Moment hierarchy for the spin-1/2 anisotropic XY model on a bond-depleted square lattice, J = (1, 1, 1), η = 0.5

Spins 1/2 with Pauli matrices X, Y, Z sit on an infinite square lattice with 1/6 of its bonds removed. Its 2D cell has three sites (A, B1, B2), and B1(1,0) is B1 shifted by (1,0) cells. Each cell's five bonds form three symmetry classes:
class 1, J₁ = 1: A–B1, A–B2 (making three-site paths)
class 2, J₂ = 1: A–B1(1,0), A–B2(−1,0) (making three-site paths)
class 3, J₃ = 1: B1–B2(−1,1) (making dimers)
H = Σ J (XᵢXⱼ + η YᵢYⱼ) counts each bond once, with η = 0.5. Bound the ground-state energy per site, e.

Bounds and proved ranges are rounded outwards (lower ends down, upper ends up). Gaps and percentages come from the printed numbers.

Let x₁, x₂, x₃ be the means of ⟨XX⟩ over each class and y₁, y₂, y₃ those of ⟨YY⟩ over each class. Then e = (2/3)x₁ + (2/3)x₂ + (1/3)x₃ + (1/3)y₁ + (1/3)y₂ + (1/6)y₃. One bond splits into blocks with ZZ = −1 and 1, with levels −1.5, 1.5, −0.5, 0.5. Term by term, e ≥ −(5/3) × 1.5 = −2.5000.

Any state bounds e from above. These repeat a unit along the given cell vectors, perhaps with commuting or disjoint gates on top, so that interval arithmetic can evaluate them on the infinite lattice.
optimized unit | repeated by | e ≤
six unentangled spins | (1,0) (1,−2) | −1.6666
six spins with 10 commuting gates exp(−iθSᶻSᶻ), one a bond, in local axes | (1,0) (1,−2) | −1.7096
one 16-site and one 8-site cluster | (4,0) (1,−2) | −1.6986
one 16-site and one 8-site cluster joined by six 4-site gates | (4,0) (1,−2) | −1.7109

The matrix ⟨P†Q⟩ over any list of operators is positive semidefinite in every state. A ground state averaged over symmetries keeps its energy, so entries can be equated under translations and 2 point operations, and many vanish or coincide by spin symmetries and time reversal. Optimizing over the remaining entries, or moments, is a semidefinite program, whose dual certificate is verified in interval arithmetic. Lists are centred on A and B1, with 1 included, and reach is the sum of an operator's sites' distances from the centre, in bonds. For example, with A, B1, B1(1,0), B2 as sites 0 to 3, the matrix's real part includes
P \ Q | X₀ | X₁ | X₂ | iZ₀Y₂ | iZ₀Y₃
X₀ | 1 | x₁ | x₂ | y₂ | y₁
X₁ | x₁ | 1 | ⟨X₁X₂⟩ | 0 | 0
X₂ | x₂ | ⟨X₁X₂⟩ | 1 | −⟨Z₀Z₂⟩ | 0
iZ₀Y₂ | y₂ | 0 | −⟨Z₀Z₂⟩ | 1 | ⟨Y₂Y₃⟩
iZ₀Y₃ | y₁ | 0 | 0 | ⟨Y₂Y₃⟩ | 1

rung | operators added (how many at each centre) | moments | e ≥ | relative gap to −1.7109 | seconds
1 | X, Y, Z to reach 1 (15+12); H's own bond strings to reach 1 (8+6) | 30 | −1.8634 | 8.9% | <0.1
2 | X, Y, Z to reach 2 (33+33); H's own bond strings to reach 3 (24+22) | 247 | −1.8634 | 8.9% | <0.1
3 | other Pauli strings on bonds to reach 1 (28+21) | 299 | −1.7318 | 1.2% | 0.1
4 | products of spins two steps apart to reach 2 (108+90) | 1192 | −1.7194 | 0.50% | 1
5 | three-spin products to reach 2 (162+81) | 1192 | −1.7157 | 0.28% | 0.8
6 | H's own bond strings to reach 5 (48+52); other Pauli strings on bonds to reach 3 (84+77); three-spin products to reach 3 (378+297) | 3393 | −1.7128 | 0.11% | 14
Three-spin products live on connected triples.

Starting from rung 5's −1.7157, each group of operators is either dropped or extended by one shell, and the extensions' gains were used to choose rung 6:
operators | e ≥ if dropped | next reach (how many) | moments | e ≥ if extended
X, Y, Z | −1.7157 | 3 (63+63) | 2275 | −1.7149
H's own bond strings | −1.7163 | 5 (48+52) | 2127 | −1.7144
other Pauli strings on bonds | −1.7159 | 3 (84+77) | 2430 | −1.7149
products of spins two steps apart | −1.7208 | not run | – | –
three-spin products | −1.7194 | 3 (378+297) | 2430 | −1.7134
Dropping products of spins two steps apart costs most, 0.0051 or 106% of that rung's gap. Of the extensions that were run, that of three-spin products gains most, 0.0023 or 48% of that rung's gap. Adding other Pauli strings on bonds gained 0.1316 at first, but only 0.0002 of that is lost by dropping them now.

Rung 6 raises the −2.5000 found by hand to −1.7128, with a separate certificate that isn't printed. So −1.7128 ≤ e ≤ −1.7109. Diagonalizing 12 sites with periods (2,0) (1,−2) gives an uncertified −1.7125. Minimizing and maximizing a mean under rung 5 and e ≤ −1.7109 bounds it too.
symmetry-averaged mean | rung 6, uncertified | best trial state | proved range
x₁ | −0.967 | −0.971 | −0.984 to −0.931
x₂ | −0.967 | −0.971 | −0.984 to −0.931
x₃ | −0.976 | −0.979 | not run
y₁ | −0.113 | −0.104 | not run
y₂ | −0.113 | −0.103 | not run
y₃ | −0.137 | −0.125 | −0.244 to −0.061
XX on A–A(1,0) (2 steps) | 0.954 | not run | 0.902 to 0.979
XX on A–B1(1,−1) (2 steps) | 0.956 | not run | 0.913 to 0.978
XX on A–A(0,1) (3 steps) | −0.954 | not run | −0.994 to −0.860
XX on A–B1(−1,0) (3 steps) | −0.956 | not run | not run
XX on A–B1(2,−1) (4 steps) | 0.958 | not run | not run

At other values of η, rung 5 and a state with commuting gates, its repeating unit and angles chosen afresh for each row, give these bounds, beside some of the rung's uncertified means:
η | e ≥ | e ≤ | relative gap | y₁ | y₂ | y₃ | XX on A–A(1,0)
−0.1 | −1.6685 | −1.6684 | 0.0060% | 0.02 | 0.02 | 0.03 | 1.00
0.1 | −1.6685 | −1.6684 | 0.0060% | −0.02 | −0.02 | −0.03 | 1.00
0.3 | −1.6833 | −1.6823 | 0.059% | −0.07 | −0.07 | −0.08 | 0.98
0.7 | −1.7727 | −1.7495 | 1.3% | −0.21 | −0.21 | −0.26 | 0.87
0.9 | −1.8731 | −1.8007 | 4.0% | −0.40 | −0.40 | −0.46 | 0.67
1.3 | −2.3410 | −2.2958 | 2.0% | −0.87 | −0.87 | −0.90 | 0.15